Free energy of a spin-1 Heisenberg cluster of six sites

Quantum spins a, b, c, d, e, f of size 1 have H = ΣJ S·S′ = a·b + a·c + d·e + d·f + 2 a·d. With ħ and Boltzmann's constant 1, bound F = −T ln Z at T = 2.

Bounds are rounded outwards (lower ones down, upper ones up), and the gaps between them come from the printed numbers.

There are 3⁶ = 729 states. With X = S(S + 1) = 2, the means mₙ of Hⁿ over them are m₁ = 0, m₂ = ΣJ²XX′/3 = (4×2² + 4×2²)/3 = 32/3 and, with no triangles, m₃ = −ΣJ³XX′/6 = −(4×2² + 8×2²)/6 = −8. Exact integer traces give the next ones as 256, −4840/9, 8592, −818440/27.

Adding angular momenta, a·(b + c) ≥ −3, 2 a·d ≥ −4 and d·(e + f) ≥ −3, so H ≥ −10. Parallel spins give the ceiling 6.

Z/729 is the mean over the spectrum of φ(x) = exp(−(1/2)x), whose derivatives alternate in sign. A Gauss, Radau or Lobatto rule replaces the spectrum by a few weighted nodes with the same first K moments. It fixes none, one or both of those two ends as nodes, and the others are the roots of an orthogonal polynomial. By Hermite's remainder it overestimates Z if it has a node at −10, and otherwise underestimates it.
K = 2: Radau gives (8/83) φ(−10) + (75/83) φ(16/15) ≈ 14.305 + 0.530, so F ≥ −18.578.
   Radau gives (27/35) φ(−16/9) + (8/35) φ(6) ≈ 1.8764 + 0.0114, so F ≤ −14.454.
K = 3: Lobatto gives (179/4128) φ(−10) + 0.7917 φ(−26/37) + (491/2976) φ(6) ≈ 6.436 + 1.125 + 0.008, so F ≥ −17.232.
   Gauss, from the roots of 12x² + 9x − 128, gives 0.4430 φ((−9 − 5√249)/24) + 0.5570 φ((−9 + 5√249)/24) ≈ 2.765 + 0.130, so F ≤ −15.309.
K = 4: Radau, from the roots of 491x² − 398x − 4420, gives 0.01680 φ(−10) + 0.5297 φ(−2.622) + 0.45353 φ(3.4329) ≈ 2.493 + 1.965 + 0.082, so F ≥ −16.210.
   Radau, from the roots of 179x² + 594x − 1092, gives 0.2933 φ(−4.635) + 0.6150 φ(1.316) + (613/6687) φ(6) ≈ 2.977 + 0.318 + 0.005, so F ≤ −15.571.
K = 5: Lobatto, from the roots of 16302x² + 28051x − 117754, gives 0.008524 φ(−10) + 0.38072 φ(−3.6823) + 0.5392 φ(1.962) + 0.07159 φ(6) ≈ 1.265 + 2.400 + 0.202 + 0.004, so F ≥ −15.891.
   Gauss, from the roots of 1839x³ + 3516x² − 41499x − 22792, gives 0.171915 φ(−5.56608) + 0.5319 φ(−0.5319) + 0.2962 φ(4.186) ≈ 2.7795 + 0.6940 + 0.0365, so F ≤ −15.694.
K = 6: Radau, from the roots of x³ + 0.00941196x² − 21.0239x + 4.73265, gives 0.004039 φ(−10) + 0.245525 φ(−4.69845) + 0.50865 φ(0.22568) + 0.2418 φ(4.463) ≈ 0.5994 + 2.5725 + 0.4544 + 0.0260, so F ≥ −15.775.
   Radau, from the roots of x³ + 4.92606x² − 12.5638x − 30.7817, gives 0.112087 φ(−6.15478) + 0.4445 φ(−1.705) + 0.3955 φ(2.934) + 0.04793 φ(6) ≈ 2.432 + 1.043 + 0.091 + 0.002, so F ≤ −15.727.

Twenty traces took 0.2 s. Gaps are relative to −T ln 729 − F, which is 2.56 at the last row's midpoint, and K = 11 is skipped.
K | F ≥ | F ≤ | gap
6 | −15.775 | −15.727 | 1.9%
7 | −15.7464 | −15.7364 | 0.39%
8 | −15.7405 | −15.7385 | 0.078%
9 | −15.73928 | −15.73895 | 0.013%
10 | −15.739079 | −15.739027 | 0.0020%
12 | −15.7390406 | −15.7390395 | 4.3×10⁻⁵%
For the lower bound at K = 6, the bond-by-bond floor −12 gives −15.800, and the floor −8.01 from a certified diagonalization gives −15.754.

Lieb's coherent-state bounds put Z/729 between those of classical spins of lengths S and S + 1. On this tree they are products of sinh(u)/u over bonds, where u is |J|/T times the two lengths. The shorter spins have u = 1/2 (×4), 1 and the longer ones 2 (×4), 4, so −21.79 ≤ F ≤ −13.83.

The susceptibility has χT = tr M²e^(−H/T)/Z, with M = ΣSᶻ. The same rules bound that trace, on the spectrum weighted by M², and it is divided by the opposite bound on Z. The mean of M² over all states is ΣX/3 = 4, that of M²H is (2/9)ΣJXX′ = 16/3, and higher powers of H give 1376/27, 3008/27, 32560/27, 606976/243. With K = 12:
T | F ≥ | F ≤ | χT ≥ | χT ≤
8 | −53.414 | −53.413 | 3.404 | 3.405
4 | −27.723 | −27.722 | 2.961 | 2.962
2 | −15.740 | −15.739 | 2.419 | 2.420
1 | −10.753 | −10.751 | 1.852 | 1.856
1/2 | −9.01 | −8.90 | 1.00 | 1.63